Hydrogen in a spherical cavity: local-energy bounds

In atomic units, H = −½∇² − 1/r acts in the 3D continuum region r < 4, with ψ = 0 at r = 4. Bound E, the second level with ℓ = 0, from both sides. Levels are counted within that sector.

Bounds, including intermediate ones, are rounded outwards (lower ones down, upper ones up). Gaps and shortfalls come from the printed numbers.

Removing the wall at r = 4 lowers every level, to the Coulomb level n = 2, so E ≥ −1²/(2·2²) = −0.1250. A share 0.64 of the kinetic energy holds −1/r above its level n = 1, −0.5/0.64. The other 0.36 sees the empty cavity, whose second level exceeds 1.233, so E ≥ 0.36·1.233 − 0.5/0.64 ≥ −0.3374. The tangent 1/r ≤ (1/8)/r² + 2 turns the empty cavity's Bessel order 1/2 into 0. That function's second positive zero exceeds 5.52, so E ≥ 5.52²/32 − 2 ≥ −1.048.

Put r = 4x and write the radial function as f(x). On 0 < x < 1,
  Hf = [−x f″ − 2f′ − 8f]/(32x).
The boundary condition is f(1) = 0. Any such f with one simple node and a bounded local energy e = Hf/f is the second eigenfunction of H − e, with eigenvalue 0, so E lies between the extremes of e. The node is put at x = 3/8. For e to stay finite, f needs f′(0) = −4f(0) (the cusp), f″(1) = −2f′(1) and f″(3/8) = −(16/3)f′(3/8).

The simplest choice is f = 909 − 3636x + 2674x² + 2829x³ − 4056x⁴ + 1280x⁵ = (1 − x)(3 − 8x)(303 − 101x − 287x² + 160x³). Then e = (1087 − 626x − 320x²)/(2424 − 808x − 2296x² + 1280x³), which is least at x = 1 and greatest at x = 0, so 0.235 ≤ E ≤ 0.449.

Degree 6 allows:
  f = (1 − x)(3 − 8x)(195 − 65x − 203x² + 151x³ − 28x⁴) = 585 − 2340x + 1666x² + 2166x³ − 3369x⁴ + 1516x⁵ − 224x⁶,
  f′ = −2340 + 3332x + 6498x² − 13476x³ + 7580x⁴ − 1344x⁵,
  f″ = 3332 + 12996x − 40428x² + 30320x³ − 6720x⁴,
  32x·Hf = 8724x − 39320x² + 50052x³ − 18528x⁴ − 2720x⁵ + 1792x⁶,
  e = (727 − 611x − 8x² + 56x³)/(1560 − 520x − 1624x² + 1208x³ − 224x⁴).
Expand both polynomials in x^j(1 − x)^(4 − j):
j | numerator | denominator | ratio
0 | 727 | 1560 | 0.4660
1 | 2297 | 5720 | 0.4016
2 | 2521 | 6176 | 0.4082
3 | 1115 | 2640 | 0.4223
4 | 164 | 400 | 0.4100
The denominators are positive, so f has no other zero and e is a weighted mean of the ratios. Rows 1 and 0, rounded outwards, prove 0.4015 ≤ E ≤ 0.4661.

The next level in the sector is Δ ≈ 1.45 higher. Polynomials that share a numerical solution's node, near x = 0.3773, are fitted to flatten e about its energy. Checked exactly, they give:
degree | lower | upper | gap/Δ | seconds
7 | 0.4188 | 0.4215 | 0.0019 | 0.01
9 | 0.420220 | 0.420250 | 2.1e-5 | 0.02
11 | 0.42023549 | 0.42023577 | 1.9e-7 | 0.03

At E ≈ 0.42024 the eigenfunction's series begins 1 − 4x + 3.09x² + 2.42x³ − 3.05x⁴ − 0.273x⁵, and f/585 begins 1 − 4x + 2.85x² + 3.70x³ − 5.76x⁴ + 2.59x⁵. The printed f of degree 6 has ⟨r⟩ ≈ 2.152, against 2.146 for the eigenfunction (both uncertified). Its bounds are 0.045 Δ apart, while its mean energy is only 2.7e-5 Δ below E (from unrounded values). With the node held at 3/8, the fit of degree 11 gives only 0.411 ≤ E ≤ 0.441, a gap of 0.021 Δ. The comparison bounds fall short of the best upper bound by 0.38 Δ (free atom), 0.52 Δ (shared kinetic energy) and 1.0 Δ (inverse-square tangent).

Local-energy bounds on the same level as the outer wall moves:
outer wall's r | lower | upper
2.8 | 1.3605 | 1.3606
3.6 | 0.6195 | 0.6196
4 | 0.4202 | 0.4203
5.2 | 0.1075 | 0.1076